Casimir bounds for Cu₁₁ as an 11-site fragment of the triangular lattice

All 11 sites are Cu²⁺ (s = 1/2). H = Σ J Sᵢ·Sⱼ over 14 bonds (model values, cm⁻¹):
J = 100 on 3–6, 5–7, 6–7, 8–10, 9–11
J = 60 on 10–11
J = 10 on 1–3, 2–5, 3–4, 4–5, 4–6, 4–7, 6–8, 7–9
Bound E₀, the lowest of its 2048 energies, by splitting H into solvable pieces.

Bounds are rounded outwards (lower ones down, upper ones up). Gaps, the slack and its shares come from the printed numbers.

If H is a sum of pieces, E₀ is at least the sum of their lowest eigenvalues. S(A) sums the spins on the sites A, so S(A)² = Σ s(s+1) + 2Σ Sᵢ·Sⱼ. Two such spins of sizes a and b, coupled to c (written a ⊗ b → c), have S(A)·S(B) = [c(c+1) − a(a+1) − b(b+1)]/2. Images are under (1 2)(3 5)(6 7)(8 9)(10 11).

Minimizing each bond, E₀ ≥ −8×10×(1/2)×(1/2 + 1) − 5×100×(1/2)×(1/2 + 1) − 60×(1/2)×(1/2 + 1) = −480. That would need S₄·S(3,5,6,7) = −4×0.75 = −3, below its minimum −1.5.

A star is a site with some of its neighbours. A linear program shares the couplings among stars:
  10 S₃·S(1,4,6) ≥ −10×(1/2)×(3/2 + 1) = −12.5; likewise S₅·S(2,4,7)
  10 S₆·S(3,4,8) ≥ −10×(1/2)×(3/2 + 1) = −12.5; likewise S₇·S(4,5,9)
  50 S₆·S(3,7) ≥ −50×(1/2)×(1 + 1) = −50; likewise S₇·S(5,6)
  30 S₁₀·S(8,11) ≥ −30×(1/2)×(1 + 1) = −30; likewise S₁₁·S(9,10)
  30 S₃·S₆ ≥ −30×(1/2)×(1/2 + 1) = −22.5; likewise S₅·S₇
  70 S₈·S₁₀ ≥ −70×(1/2)×(1/2 + 1) = −52.5; likewise S₉·S₁₁
Pairs in several pieces get their full J: 50 + 30 + 2×10 = 100 on 3–6; 2×50 = 100 on 6–7; 70 + 30 = 100 on 8–10; 2×30 = 60 on 10–11 (and pairs equivalent by symmetry). So E₀ ≥ −2×12.5 − 2×12.5 − 2×50 − 2×30 − 2×22.5 − 2×52.5 = −360. No weights do better: ⟨Sᵢ·Sⱼ⟩ = −0.25 on 1–3, 2–5, 3–4, 4–5, 4–6, 4–7, 6–7, 6–8, 7–9, 10–11; −0.75 on 3–6, 5–7, 8–10, 9–11 obeys all such inequalities at this energy. But it makes S(3,4,6)² = 2.25 + 2×(−2×0.25 − 0.75) = −0.25, below its minimum 0.75.

Adding triangles:
  10 S₆·S(3,7,8) ≥ −10×(1/2)×(3/2 + 1) = −12.5; likewise S₇·S(5,6,9)
  10 S₃·S(1,6) ≥ −10×(1/2)×(1 + 1) = −10; likewise S₅·S(2,7)
  5 S(3,4,6)² ≥ 5×(1/2)×(3/2) = 3.75; likewise S(4,5,7)²
  40 S₆·S(3,7) ≥ −40×(1/2)×(1 + 1) = −40; likewise S₇·S(5,6)
  30 S₁₀·S(8,11) ≥ −30×(1/2)×(1 + 1) = −30; likewise S₁₁·S(9,10)
  30 S₃·S₆ ≥ −30×(1/2)×(1/2 + 1) = −22.5; likewise S₅·S₇
  70 S₈·S₁₀ ≥ −70×(1/2)×(1/2 + 1) = −52.5; likewise S₉·S₁₁
Pairs in several pieces get their full J: 40 + 30 + 3×10 = 100 on 3–6; 2×40 + 2×10 = 100 on 6–7; 70 + 30 = 100 on 8–10; 2×30 = 60 on 10–11 (and pairs equivalent by symmetry). Subtract the squares' s(s+1) terms, 30×0.75 = 22.5. So E₀ ≥ −2×12.5 − 2×10 + 2×3.75 − 2×40 − 2×30 − 2×22.5 − 2×52.5 − 22.5 = −350. Bicliques such as S(3,7)·S(4,6) gain nothing.

Any state's mean energy bounds E₀ from above. A collinear state with 2, 3, 7, 8, 11 down frustrates 4–5, 4–6 and gives −5×25 − 15 − 6×2.5 + 2×2.5 = −150. In a coupled state Sᵢ acts as gᵢS(A) (projection theorem), with g = 1 at first. Joining A to B adds the energy K times the product S(A)·S(B), where K = Σ J gᵢgⱼ over the bonds between them:
  S₈ with S₁₀, 1/2 ⊗ 1/2 → 0: product (0 − 0.75 − 0.75)/2 = −0.75, K = 100, energy −75.
  S₂ with S₄, 1/2 ⊗ 1/2 → 0: product (0 − 0.75 − 0.75)/2 = −0.75, K = 0, energy 0.
  S₅ with S₇, 1/2 ⊗ 1/2 → 0: product (0 − 0.75 − 0.75)/2 = −0.75, K = 100, energy −75.
  S₉ with S₁₁, 1/2 ⊗ 1/2 → 0: product (0 − 0.75 − 0.75)/2 = −0.75, K = 100, energy −75.
  S₃ with S₆, 1/2 ⊗ 1/2 → 0: product (0 − 0.75 − 0.75)/2 = −0.75, K = 100, energy −75.
So E₀ ≤ −4×75 = −300, with S = 1/2 carried by S₁.

method | certified E₀ | relative gap to −316.555
14 bonds | ≥ −480.00 | 52%
+ 45 stars | ≥ −360.00 | 14%
+ 3 triangles | ≥ −350.00 | 11%
+ 2 bicliques | ≥ −350.00 | 11%
+ mixtures of S(A)², S(B)², S(A)·S(B) on pairs, ≤ 6 connected sites, stars or bicliques (0.1 s) | ≥ −350.00 | 11%
SDP, ⟨O†O⟩ ≥ 0 for O linear in the spins (30 moments, <0.1 s) | ≥ −450.75 | 42%
SDP, O quadratic (540 moments, 0.3 s) | ≥ −316.615 | 0.019%
collinear | ≤ −150.00 | 53%
coupled | ≤ −300.00 | 5.2%
diagonalization (blocks ≤ 165, <0.1 s) | −316.556 to −316.555 | 0

Uncertified ⟨Sᵢ·Sⱼ⟩, averaged over images, in the ground state (coupled state in brackets): −0.091 (0.000) on 1–3, −0.001 (0.000) on 3–4, −0.674 (−0.750) on 3–6, −0.0003 (0.000) on 4–6, −0.258 (0.000) on 6–7, −0.021 (0.000) on 6–8, −0.727 (−0.750) on 8–10, −0.138 (0.000) on 10–11. The last split's slack, −316.555 + 350 = 33.445, divides among its pieces by how far their means in that state (from unrounded correlations) exceed their minima:
piece | mean | minimum | share with images
30 S₁₀·S(8,11) | −26.0 | −30 | 24%
10 S₆·S(3,7,8) | −9.5 | −12.5 | 18%
40 S₆·S(3,7) | −37.26 | −40 | 16%
10 S₃·S(1,6) | −7.65 | −10 | 14%
30 S₃·S₆ | −20.2 | −22.5 | 14%
70 S₈·S₁₀ | −50.9 | −52.5 | 10%
5 S(3,4,6)² | 4.50 | 3.75 | 4%

Diagonalization finds S = 1/2 for the ground state. It puts other total spins, led by 3/2, above −316.057, so at least 0.498 cm⁻¹ higher.